Ground-state bootstrap of a circuit of four Josephson junctions on three islands

Superconducting islands 1, 2 and 3 and the ground, 0, are joined by the junctions 1–0, 1–2, 1–3 (area 0.5) and 2–3 (flux phase π). A junction of the default area, 1, has capacitance C and Josephson energy 3, in units of e²/2C. A further capacitance C joins 2–0. H = 4nᵀc⁻¹n + V, where c is the capacitance matrix in units of C, nⱼ = −i ∂/∂φⱼ counts Cooper pairs, with no cut-off, and
  V = −3 cos φ₁ − 1.5 cos(φ₁ − φ₃) − 3 cos(φ₁ − φ₂) + 3 cos(φ₂ − φ₃).
Bound the ground energy E₀ on both sides.

Bounds, including derived ones, are rounded outwards (lower ones down, upper ones up). Gaps and growth factors come from the printed numbers.

Here c = [2.5, −1, −0.5; −1, 3, −1; −0.5, −1, 1.5], so the charging energy is (28n₁² + 32n₁n₂ + 40n₁n₃ + 28n₂² + 48n₂n₃ + 52n₃²)/11. The ground state is invariant under (φ₁, φ₂, φ₃) → (−φ₁, −φ₂, −φ₃). For an angle θ, write i[H, θ] = 2κm with [θ, m] = i, and V′ = i[m, V]. The stationarity of m sin tθ is the recursion 2κt⟨m cos tθ m⟩ = ⟨V′ sin tθ⟩ − ½κt³⟨cos tθ⟩. For instance, at t = 1:
  θ = φ₁: κ = 28/11, m = (7n₁ + 4n₂ + 5n₃)/7, V′ = (21 sin φ₁ + 3 sin(φ₁ − φ₃) + 9 sin(φ₁ − φ₂) + 3 sin(φ₂ − φ₃))/7
    ⟨m cos θ m⟩ = (231 − 196⟨cos φ₁⟩ + 99⟨cos φ₂⟩ + 33⟨cos φ₃⟩ − 231⟨cos 2φ₁⟩ − 33⟨cos(2φ₁ − φ₃)⟩ − 99⟨cos(2φ₁ − φ₂)⟩ − 33⟨cos(φ₁ + φ₂ − φ₃)⟩ + 33⟨cos(φ₁ − φ₂ + φ₃)⟩)/784
  θ = φ₁ − φ₃: κ = 40/11, m = 0.2n₁ − 0.2n₂ − 0.8n₃, V′ = 0.6 sin φ₁ + 1.5 sin(φ₁ − φ₃) + 1.2 sin(φ₁ − φ₂) − 1.8 sin(φ₂ − φ₃)
    ⟨m cos θ m⟩ = (165 + 66⟨cos φ₃⟩ − 400⟨cos(φ₁ − φ₃)⟩ − 198⟨cos(φ₁ − φ₂)⟩ + 132⟨cos(φ₂ − φ₃)⟩ − 66⟨cos(2φ₁ − φ₃)⟩ − 165⟨cos(2φ₁ − 2φ₃)⟩ − 132⟨cos(2φ₁ − φ₂ − φ₃)⟩ + 198⟨cos(φ₁ + φ₂ − 2φ₃)⟩)/1600

For a real periodic F, H is the local energy ε = (H exp F)/exp F plus a positive form in the operators ∂ⱼ − ∂ⱼF. Take
  F = 0.55 cos φ₁ + 0.15 cos(φ₁ − φ₃) + 0.55 cos(φ₁ − φ₂) − 0.51 cos(φ₂ − φ₃)
  ∂₁F = −0.55 sin φ₁ − 0.15 sin(φ₁ − φ₃) − 0.55 sin(φ₁ − φ₂)
  ∂₂F = 0.55 sin(φ₁ − φ₂) + 0.51 sin(φ₂ − φ₃)
  ∂₃F = 0.15 sin(φ₁ − φ₃) − 0.51 sin(φ₂ − φ₃)
  ε = (−62383 − 88000 cos φ₁ − 18150 cos φ₂ − 3300 cos φ₃ + 21175 cos 2φ₁ − 41280 cos(φ₁ − φ₃) − 89820 cos(φ₁ − φ₂) + 76800 cos(φ₂ − φ₃) + 3300 cos(2φ₁ − φ₃) + 18150 cos(2φ₁ − φ₂) + 5610 cos(φ₁ + φ₂ − φ₃) − 5610 cos(φ₁ − φ₂ + φ₃) + 2250 cos(2φ₁ − 2φ₃) + 6600 cos(2φ₁ − φ₂ − φ₃) + 18150 cos(2φ₁ − 2φ₂) − 9180 cos(φ₁ + φ₂ − 2φ₃) − 11220 cos(φ₁ − 2φ₂ + φ₃) + 20808 cos(2φ₂ − 2φ₃))/55000
A sum of squares proves ε ≥ −4.27, so E₀ ≥ −4.27.

At level L, an operator O combines products of up to L of V's exponentials, and of up to L − 1 with one nⱼ. Every state has ⟨O†O⟩ ≥ 0, and the ground state is stationary and has ⟨O†[H, O]⟩ ≥ 0 too. The least and greatest ⟨H⟩ that they allow bound E₀, by exactly checked semidefinite duals. The gap is from the lower bound to the best trial energy, relative to the energy gained from V, −E₀ ≈ 3.30.

L | operators | lower, from ⟨O†O⟩ alone | lower | upper | gap | seconds
1 | 12 | −3.99 | −3.74 | none | 0.13 | 0.1
2 | 62 | −3.374 | −3.317 | −1.85 | 0.0039 | 6

Trial states give E₀ ≤ −1.99 (a product state) and E₀ ≤ −3.304 (all |nⱼ| ≤ 9). With constraints left out at level 2:

restriction | lower | distance from the best trial energy grows by
no exponential multiplies an nⱼ | −3.42 | ×8.9
⟨O†[H, O]⟩ ≥ 0 only at level 1, stationarity kept | −3.370 | ×5.1
no new operator uses φ₁ − φ₃ | −3.328 | ×1.8
no new operator uses φ₁ − φ₂ | −3.374 | ×5.4
no new operator uses φ₂ − φ₃ | −3.369 | ×5.0

The constraints bound other means too. The last two columns are uncertified.

mean of | certified at level 2, with ⟨H⟩ ≤ the trial energy | an optimum of ⟨O†O⟩ ≥ 0 at level 1 | product state
cos φ₁ | [0.645, 0.686] | 0.69 | 0.73
cos(φ₁ − φ₂) | [0.589, 0.648] | 0.63 | 0.46
cos(φ₁ − φ₃) | [−0.269, −0.197] | −0.21 | −0.12
cos(φ₂ − φ₃) | [−0.538, −0.459] | −0.55 | −0.10
n₁² | [0.433, 0.494] | 0.33 | 0.39
n₁n₂ | [−0.245, −0.192] | −0.16 | 0 within 10⁻⁴
n₃² | [0.129, 0.180] | 0.13 | 0.013

The mean of −1.5 cos(φ₁ − φ₃) is provably positive, so that term is frustrated. O = 0.4 sin φ₁ + 0.3 sin(φ₁ − φ₃) − sin(φ₁ − φ₂) + 0.5 sin(φ₂ − φ₃) has zero mean, ⟨O[H, O]⟩ ≤ 2.008 and ⟨O²⟩ ≥ 0.839, so E₁ − E₀ ≤ 2.394 (diagonalization gives 1.888). With a flux phase of 0 on junction 2–3 instead, level 2 and a trial state put E₀ in [−4.713, −4.696], lower by at least 1.37. Second-order perturbation theory gives −5.69, which is provably too low.